The anatomy of a DQG certificate for triplet GaB at 3.5 Å, (6e, 8o)

The bond is stretched from 2.03 to 3.5 Å. H is the Coulomb Hamiltonian of 6 electrons in the 8 natural orbitals of a ³A₂ CASSCF/cc-pVDZ solution, with 15 inner orbitals (8 a₁, 1 a₂, 3 b₁, 3 b₂) kept full. This finite model is defined by its integrals in double precision, and its lower bounds say nothing about the continuum.

Orbitals (C2v labels; main atomic weights):
1 (a₁): Ga 4sσ
2 (a₁): B 2sσ
3 (b₁), 4 (b₂): π; B 2p 54%, Ga 4p 45%
5 (b₁), 6 (b₂): π*; Ga 4p 54%, B 2p 46%
7 (a₁): σ; B 2p 84%, Ga 4p 14%
8 (a₁): σ*; Ga 4p 79%, B 2p 15%

The determinant Φ with occupations |22110000⟩ and unpaired spins up lies at −1947.6609 hartree. E is H's lowest triplet eigenvalue, in millihartree (mEh) from there, and −E will be called the correlation energy. Which spin and symmetry blocks of the D, Q and G conditions carry the lower bound, and which squares hold its slack?

Energy bounds are rounded outwards (lower ones down, upper ones up). The gaps and percentages that follow come from the printed numbers, except the channels' shares in Φ and Ψ, which are rounded to add up to 100%.

⟨H⟩ is linear in the one- and two-electron density matrices (the moments), so its minimum under conditions that every state obeys is a lower bound, here certified in interval arithmetic. The minimizing moments are called the optimum. With annihilators a, occupations n = a†a and their total N, ⟨B†B⟩ ≥ 0 for any linear combination B of monomials aa (D), a†a† (Q) or a†a (G). For aaa (T1) or a†aa (T2), the three-electron terms cancel in ⟨B†B + BB†⟩ ≥ 0. T2′ is ⟨B†B + CC†⟩ ≥ 0, where C is of type a†aa and B adds single annihilators to it. The moments are averaged over the triplet (Φ's and Ψ's below, too), and obey the sum rules ⟨S²⟩ = 2 and ⟨X(N − 6)⟩ = 0 for X = 1 or a†a. So the 6 electrons form 5 singlet and 10 triplet pairs, and the 10 holes 14 and 31. The singlet operators are P(p,q) = (a_p↑a_q↓ + a_q↑a_p↓)/√2, P(p,p) = a_p↑a_p↓ and C(p,q) = (a†_p↑a_q↑ + a†_p↓a_q↓)/√2, and the triplets are represented by R(p,q) = a_p↑a_q↑ and M(p,q) = a†_p↑a_q↓. Each condition thus splits into a singlet and a triplet channel, which are matrices with a row for each operator.

Full CI (384 ³A₂ functions) gives a state Ψ with the leading weights |22110000⟩ 0.645, |22001100⟩ 0.268, |20110020⟩ 0.015, |02110002⟩ 0.0075, |20001120⟩ 0.0062, |20211000⟩ 0.0041 and occupations 1.934, 1.892, 0.720, 0.720, 0.318, 0.318, 0.059, 0.038. Another triplet lies only about 8.1 mEh higher, so an optimum may resemble a mixture of states more than Ψ. Ψ proves E ≤ −111.07 and is numerically exact, so a lower bound's gap to that is its own slack. DQG gives E ≥ −140.4 in 0.09 s, a gap of 29.33 mEh, or 26% of the correlation energy.

The multipliers found write H − L = Σ w B†B, with L the bound and w ≥ 0 in mEh, up to the sum rules and the spin average. So in Φ the squares add up to −L = 140.4 mEh. These are the largest, with the leading terms of each normalized B (all such details are uncertified).
block | terms of B that annihilate Φ | its other terms | w | ⟨B†B⟩ in Φ | product
G singlet A₁ | 0.37 C(3,5) + 0.37 C(4,6) + 0.33 C(7,8) + … | 0.39 C(1,1) − 0.36 C(2,2) + 0.26 C(5,3) + 0.26 C(6,4) + … | 903 | 0.067 | 60.5
Q singlet A₁ | 0.90 P†(2,2) − 0.21 P†(1,2) + … | 0.17 P†(7,7) − 0.16 P†(3,5) − 0.16 P†(4,6) + 0.10 P†(5,5) + 0.10 P†(6,6) + … | 223 | 0.087 | 19.4
Q singlet A₁ | 0.94 P†(1,1) + 0.20 P†(1,2) + … | 0.14 P†(8,8) + 0.11 P†(3,5) + 0.11 P†(4,6) + 0.09 P†(5,5) + 0.09 P†(6,6) + … | 266 | 0.056 | 14.9
G singlet A₁ | 0.74 C(2,7) − 0.43 C(2,8) − 0.33 C(1,8) + … | 0.19 C(7,2) − 0.09 C(8,2) − 0.09 C(8,1) − 0.08 C(7,1) + … | 186 | 0.058 | 10.8
That is 75% of the sum.

In Ψ they add up to the gap, and the bound would be exact if every B annihilated Ψ. These are the largest there.
block | terms of B that annihilate Φ | its other terms | w | ⟨B†B⟩ in Ψ | product
G singlet B₂ | 0.67 C(2,4) − 0.65 C(2,6) − 0.23 C(1,4) + … | −0.14 C(6,2) + 0.14 C(4,2) − 0.05 C(4,1) + 0.03 C(8,4) − 0.02 C(6,1) | 168 | 0.023 | 3.86
G singlet B₁ | 0.67 C(2,3) − 0.65 C(2,5) − 0.23 C(1,3) + … | −0.14 C(5,2) + 0.14 C(3,2) − 0.05 C(3,1) + 0.03 C(8,3) − 0.02 C(5,1) | 168 | 0.023 | 3.86
Q singlet A₁ | 0.90 P†(2,2) − 0.21 P†(1,2) + … | 0.17 P†(7,7) − 0.16 P†(3,5) − 0.16 P†(4,6) + 0.10 P†(5,5) + 0.10 P†(6,6) + … | 223 | 0.012 | 2.68
G singlet A₁ | 0.37 C(3,5) + 0.37 C(4,6) + 0.33 C(7,8) + … | 0.39 C(1,1) − 0.36 C(2,2) + 0.26 C(5,3) + 0.26 C(6,4) + … | 903 | 0.0024 | 2.17
That is 43% of the sum.

Each channel's share of those two sums, over all its squares before rounding, and the bound without it:
channel | rows | in Φ | in Ψ | E ≥ without it | factor on the gap
D singlet | 36 | 10% | 17% | −189.8 | ×2.68
D triplet | 28 | 1% | 6% | −143.0 | ×1.09
Q singlet | 36 | 24% | 14% | −157.2 | ×1.57
Q triplet | 28 | < 1% | < 1% | −140.4 | ×1.00
G singlet | 64 | 63% | 54% | −947 | ×28.5
G triplet | 64 | 2% | 9% | −183.6 | ×2.47

Without the G singlet, the optimum violates G, for example on orbitals 1 [Ga 4sσ], 2 [B 2sσ], 7 [σ] and 8 [σ*]. Take B₁ = a†₇↑a₁↑ and B₂ = a†₂↑a₈↑.
rounded mean of | Ψ | optimum
B₁†B₁ = n₁↑(1−n₇↑) = n₁↑ − n₁↑n₇↑ | 0.943 | 0.373
B₂†B₂ = (1−n₂↑)n₈↑ = n₈↑ − n₂↑n₈↑ | 0.005 | 0.060
B₁†B₂ = a†₁↑a₇↑a†₂↑a₈↑ = a†₁↑a†₂↑a₈↑a₇↑ | −0.012 | −0.371
In the last column the cross term's size exceeds the Cauchy–Schwarz limit √(0.373×0.060) = 0.150. For B = B₁ + B₂, ⟨B†B⟩ = 0.373 + 0.060 − 2×0.371 = −0.309, against 0.924 in Ψ.

Without the D singlet, the optimum violates D, for example on orbitals 3 [π] and 5 [π*]. Take B₁ = a₅↓a₅↑ and B₂ = a₃↓a₃↑.
rounded mean of | Ψ | optimum
B₁†B₁ = n₅↑n₅↓ | 0.009 | 0.008
B₂†B₂ = n₃↑n₃↓ | 0.010 | −0.003
B₁†B₂ = a†₅↑a†₅↓a₃↓a₃↑ | 0.000 | −0.182
The last column's −0.003 for B₂ is already impossible, and the cross term makes it worse. For B = B₁ + B₂, ⟨B†B⟩ = 0.008 − 0.003 − 2×0.182 = −0.359, against 0.019 in Ψ.

Without the G triplet, the optimum violates G, for example on orbital 2 [B 2sσ]. For B = a†₂↑a₂↓, B†B = (1−n₂↑)n₂↓ = n₂↓ − n₂↑n₂↓ has the mean 0.003 in Ψ, but −0.243 in that optimum.

Without the D triplet, the optimum violates D, for example on orbitals 3 [π] and 5 [π*]. For B = a₅↑a₃↑, B†B = n₃↑n₅↑ has the mean 0.010 in Ψ, but −0.031 in that optimum.

Dropping a single symmetry block of G gives these lower bounds, and factors on the gap.
symmetry | rows | singlet | triplet
A₁ | 24 | −933 (×28.0) | −183.6 (×2.47)
A₂ | 8 | −140.5 (×1.00) | −140.4 (×1.00)
B₁ | 16 | −170.8 (×2.04) | −140.4 (×1.00)
B₂ | 16 | −170.8 (×2.04) | −140.4 (×1.00)

Adding three-index channels to DQG, one at a time:
added | rows | E ≥ | gap closed | seconds
T1 doublet | 168 | −134.4 | 20% | 0.2
T1 quartet | 56 | −140.4 | 0% | 0.1
T2′ doublet | 520 | −116.97 | 80% | 1.0
T2′ quartet | 224 | −137.6 | 9.5% | 0.2
all four | 968 | −116.97 | 80% | 1.3